Stability against breakup of p K⁺ K⁻ K⁻

Four point charges move in continuous three-dimensional space, with H = Σ pᵢ²/2mᵢ + Σᵢ<ⱼ qᵢqⱼ/rᵢⱼ and ħ = 1. Particles 1 to 4 are p, K⁺, K⁻, K⁻, with charges +1, +1, −1, −1 and masses 8.88, 4.672, 4.672, 4.672 in muon masses, so that energies are in muonic hartree. Only Coulomb forces act, and nothing decays. E is the bottom of the spectrum, at zero total momentum, with identical particles symmetric in space. Labels such as 13 name groups of particles. Is there a bound state, and by how much?

All bounds are rounded outwards (lower ones down, upper ones up), with T and the required −V rounded up. Percentages come from the printed numbers and, except the first trial function's, are rounded down.

By the HVZ theorem the continuum starts at the lowest breakup into two fragments. A trial energy proves binding only against lower bounds on those. A fragment with no attraction counts as 0, and a pair with attraction −g/r and ν = 1/mᵢ + 1/mⱼ has −g²/(2ν). Triples are bounded below by a verified local energy (Barta) or by their pairs. Upper bounds come from Gaussians or from their own breakups. Rounded outwards:
13 (p K⁻), 14: g = 1, ν = 1/8.88 + 1/4.672, energy [−1.53068, −1.53067]
23 (K⁺ K⁻), 24: g = 1, ν = 1/4.672 + 1/4.672, energy −1.168
123 (p K⁺ K⁻), 124: [−1.53458, −1.53067], not shown to be below its pair 13
134 (p K⁻ K⁻): [−1.61144, −1.59975], at least 4.5% below its pair 13
234 (K⁺ K⁻ K⁻): [−1.23082, −1.22408], at least 4.8% below its pair 23

The breakups, up to symmetry, are:
fragments | their charges | energy
13 + 24 | 0, 0 | [−2.69868, −2.69867]
134 + 2 | −1, +1 | [−1.61144, −1.59975]
123 + 4 | +1, −1 | [−1.53458, −1.53067]
234 + 1 | −1, +1 | [−1.23082, −1.22408]
12 + 34 | +2, −2 | 0
The lowest is 13 + 24.

A first trial function is exp(−Σ aᵢⱼrᵢⱼ²), with a₁₃ = a₁₄ = 1.2, a₂₃ = a₂₄ = 0.63 and the rest zero. Its kinetic energy is (3/2)Σaν ≈ (3/2)(2 × 1.2 × 0.3267 + 2 × 0.63 × 0.4281) ≈ 1.985. Each ⟨1/r⟩ is √(8/(πΩ)), where Ω is the pair's resistance in a network of conductances aᵢⱼ: Ω₁₂ = 1.210, Ω₁₃ = Ω₁₄ = 0.6899, Ω₂₃ = Ω₂₄ = 1.067, Ω₃₄ = 1.093. The potential energy is 1.451 − 2 × 1.921 − 2 × 1.545 + 1.526 ≈ −3.955. The total, about −1.970, is 27% short of −2.69868.

Sums of such Gaussians, symmetrized and with every aᵢⱼ locally optimized as a random search adds terms, under a growing cap on their widths, give in ball arithmetic the upper bounds U. Margins are relative, and rounded down.
Gaussians | U | margin below −2.69868 | seconds
1 | −2.287 | −15.3% | 0.06
3 | −2.623 | −2.81% | 0.2
8 | −2.738 | 1.45% | 0.6
20 | −2.77907 | 2.97% | 2.0
60 | −2.78863 | 3.33% | 5.2
200 | −2.78937 | 3.36% | 20

U first passes −2.69868 with eight Gaussians. The system is bound, by at least 0.0906. A separate splitting of H into triples gives E ≥ −3.1369, so the binding energy is at most 0.439.

In the last trial state (⟨1/r⟩ is rounded so as to raise the energy, and ⟨r⟩ is uncertified):
pairs | qᵢqⱼ | ⟨1/r⟩ | ⟨r⟩ | ⟨r⟩ of the pair alone
12 | +1 | 1.2006 | 1.10 | –
13, 14 | −1 | 2.2068 | 0.774 | 0.490
23, 24 | −1 | 1.7828 | 0.887 | 0.642
34 | +1 | 1.2001 | 1.11 | –
Its potential energy is thus V ≤ −5.5785, and its kinetic energy is found to be T ≤ 4.9588/m₁ + 2.8424/m₂ + 3.7904/m₃ + 3.7904/m₄. For other masses the same state, best dilated, gives E ≤ −V²/(4T). That proves binding if it's below each breakup whose fragments don't have opposite charges, since a 1/r tail binds any that do. For example:
change | T | E ≤ | those breakups ≥ | verdict
m₁ × 0.8 | 2.9291 | −2.6560 | −2.5773 (13 + 24) | bound
m₁ × 1.25 | 2.6778 | −2.9053 | −2.8121 (13 + 24) | bound
m₂ × 0.8 | 2.9416 | −2.6447 | −2.5689 (13 + 24) | bound
m₂ × 1.25 | 2.6678 | −2.9162 | −2.8285 (13 + 24) | bound
m₃ × 0.8 | 2.9923 | −2.5999 | −2.5689 (14 + 23) | bound
m₃ × 1.25 | 2.6272 | −2.9612 | −2.9296 (13 + 24) | bound
m₃ and m₄ × 0.8 | 3.1951 | −2.4349 | −2.3535 (13 + 24) | bound
m₃ and m₄ × 1.25 | 2.4649 | −3.1562 | −3.0593 (13 + 24) | bound
At the original masses it's enough that −V ≥ 5.4875 > √(4 × 2.7895 × 2.69868). The repulsions add up to at most 2.401 and can only raise thresholds, so they could all be 3.7% stronger.

Suppose that only one level of the trial state's symmetry lay below ρ = −2.69868, which isn't proved. With the state's variance of 0.160 and ρ − U ≥ 0.0906, Temple's inequality would give E ≥ −2.789373 − 0.160/0.0906 ≥ −4.56, no better than −3.1369. A further calculation, which weights the residual by the inverse kinetic energy (Lehmann and Goerisch), would give −2.79124. Without the hypothesis, this shows only that some level lies between that value and ρ.